Freezing one spin at a time: a lower bound for a 16-site piece of the square lattice in the Hubbard model

The sites, with one orbital each, lie on a square grid:

 1   2
 3   4   5   6
     7   8   9
        10  11  12  13
        14  15  16

The 21 nearest-neighbour bonds are 1–2, 3–4–5–6, 7–8–9, 10–11–12–13, 14–15–16, 1–3, 2–4, 4–7, 5–8, 6–9, 8–10, 9–11, 10–14, 11–15 and 12–16. The Hamiltonian is H = −t Σ hᵢⱼ + U Σ nᵢ↑nᵢ↓, where hᵢⱼ = Σσ (c†ᵢσ cⱼσ + h.c.) hops along a bond. Here t = 1 and U = 2, so energies are in units of t.

We bound E₀, the lowest energy of this finite lattice model with 14 electrons, from below using only 16×16 matrices.

Bounds are rounded outwards (lower ones down, upper ones up), unless marked “about”. Gaps and percentages come from the printed numbers.

The one-electron levels are ±2.948, ±2.427, ±1.827, ±1.277, ±0.910, ±0.738, ±0.282 and 0 (twice), so 14 free electrons close a shell below a gap of 0.282. Minimizing the one-body part and the interaction separately gives about −20.82. From above, the best determinant found, with Sᶻ = 1, gives −14.819 and a matrix-product state of bond dimension 200 gives E₀ ≤ −15.533, a correlation energy of 0.714.

Every multiplet has a state with seven electrons of each spin. Write H = H↑ + H↓, where H↑ has the up spins' one-body terms and half of the interaction. The down electrons don't move in H↑ (a Falicov–Kimball model), so its minimum is found by freezing them on seven sites, raising those by 1, and filling the lowest seven levels. H↓ has the same minimum. There are 11,440 patterns, in 8,437 symmetry classes, and all were bounded in interval arithmetic in 0.6 s. These are the lowest eight and the highest two. A bond is cut if just one of its ends holds a frozen electron.

frozen on | equivalent patterns | bonds cut | moving electrons there | energy ≥
{2, 3, 8, 11, 13, 14, 16} | 1 | 17 | 1.55 | −8.3747
{2, 3, 6, 11, 13, 14, 16} | 1 | 15 | 1.53 | −8.3495
{2, 3, 6, 8, 11, 13, 16} | 1 | 17 | 1.57 | −8.3488
{2, 3, 4, 11, 13, 14, 16} | 1 | 13 | 1.59 | −8.3450
{2, 3, 4, 8, 11, 13, 16} | 1 | 15 | 1.64 | −8.3355
{2, 3, 6, 8, 13, 14, 16} | 1 | 15 | 1.57 | −8.3138
{2, 3, 4, 8, 13, 14, 16} | 1 | 13 | 1.62 | −8.3137
{2, 3, 4, 6, 11, 13, 16} | 1 | 13 | 1.61 | −8.3122
{4, 5, 6, 10, 12, 15, 16} | 1 | 12 | not unique | −7.5785
{5, 6, 10, 12, 13, 14, 15} | 1 | 9 | not unique | −7.5776

With {2, 3, 8, 11, 13, 14, 16} frozen, the filled levels are −2.606, −2.075, −1.452, −0.958, −0.726, −0.479 and −0.080, and the next is 0.495. Before rounding, the filled levels add up to the table's first energy, so E₀ ≥ 2×(−8.3747) = −16.7494. That closes 77% of the distance from −20.82 to the upper bound and leaves 170% of the correlation energy.

Nothing yet makes the frozen and the moving electrons share one density, as the two spins do at Sᶻ = 0 in any multiplet. Adding Σ wᵢ(nᵢ↑ − nᵢ↓) to H↑ and subtracting it from H↓ leaves H unchanged, and keeps the halves mirror images. A moving electron now pays wᵢ and a frozen one −wᵢ. The table gives mean densities per spin and site for the pattern above, each rounded on its own, and tuned values of w, with w₁ = 0.

equivalent sites | frozen | moving | trial state | w
1 | 0 | 0.58 | 0.38 | 0
2, 3 | 1 | 0.19 | 0.27 | −0.07
4 | 0 | 0.46 | 0.41 | 0.01
5 | 0 | 0.61 | 0.49 | 0.01
6 | 0 | 0.47 | 0.50 | 0.03
7 | 0 | 0.62 | 0.48 | 0
8 | 1 | 0.28 | 0.41 | 0.01
9 | 0 | 0.64 | 0.48 | 0.02
10 | 0 | 0.69 | 0.48 | 0.03
11 | 1 | 0.25 | 0.42 | −0.02
12 | 0 | 0.67 | 0.50 | 0.06
13 | 1 | 0.19 | 0.50 | −0.03
14 | 1 | 0.25 | 0.50 | 0
15 | 0 | 0.69 | 0.48 | 0.02
16 | 1 | 0.21 | 0.43 | −0.02

lowest patterns now | bonds cut | filled levels' sum ≥ | Σw over the pattern | energy ≥
{5, 7, 9, 11, 13, 14, 16} | 15 | −8.1724 | −0.04 | −8.1324
{1, 4, 5, 9, 10, 13, 14} | 14 | −8.0887 | 0.04 | −8.1287
{1, 4, 7, 10, 13, 15, 16} | 13 | −8.1179 | 0.01 | −8.1279
{5, 6, 7, 11, 13, 14, 16} | 14 | −8.1558 | −0.03 | −8.1258
{1, 4, 7, 10, 13, 14, 16} | 12 | −8.1308 | −0.01 | −8.1208
{5, 6, 7, 8, 11, 14, 16} | 13 | −8.1093 | 0.01 | −8.1193

So E₀ ≥ 2×(−8.1324) = −16.2648, and the gap shrinks by 40%, to 102% of the correlation energy. For other U and electron numbers N the same steps give:

U | N | a lowest pattern at w = 0 | bonds cut | E₀ ≥ | with tuned w | E₀ ≤ (determinant)
−4 | 14 | {1, 5, 7, 9, 10, 12, 15} | 19 | −39.728 | −39.520 | −36.429
0.5 | 14 | {1, 2, 3, 4, 8, 11, 16} | 12 | −19.602 | −19.360 | −19.231
4 | 14 | {2, 3, 5, 6, 7, 13, 14} | 12 | −14.349 | −13.669 | −10.676
8 | 14 | {2, 3, 5, 6, 7, 13, 14} | 12 | −12.008 | −11.042 | −7.139
16 | 14 | {1, 2, 3, 6, 13, 14, 16} | 9 | −10.270 | −9.365 | −5.663
2 | 8 | {1, 2, 7, 13} | 5 | −15.971 | −15.511 | −14.840
2 | 10 | {2, 6, 7, 13, 15} | 10 | −16.986 | −16.603 | −15.607
2 | 12 | {2, 3, 7, 11, 13, 16} | 13 | −17.413 | −16.802 | −15.653
2 | 16 | {2, 3, 5, 7, 9, 10, 12, 15} | 21 | −15.474 | −15.474 | −13.541
2 | 18 | {1, 4, 5, 6, 7, 9, 10, 12, 15} | 17 | −12.750 | −12.265 | −10.819
2 | 20 | {1, 4, 5, 6, 8, 9, 10, 12, 14, 15} | 13 | −9.413 | −8.802 | −7.653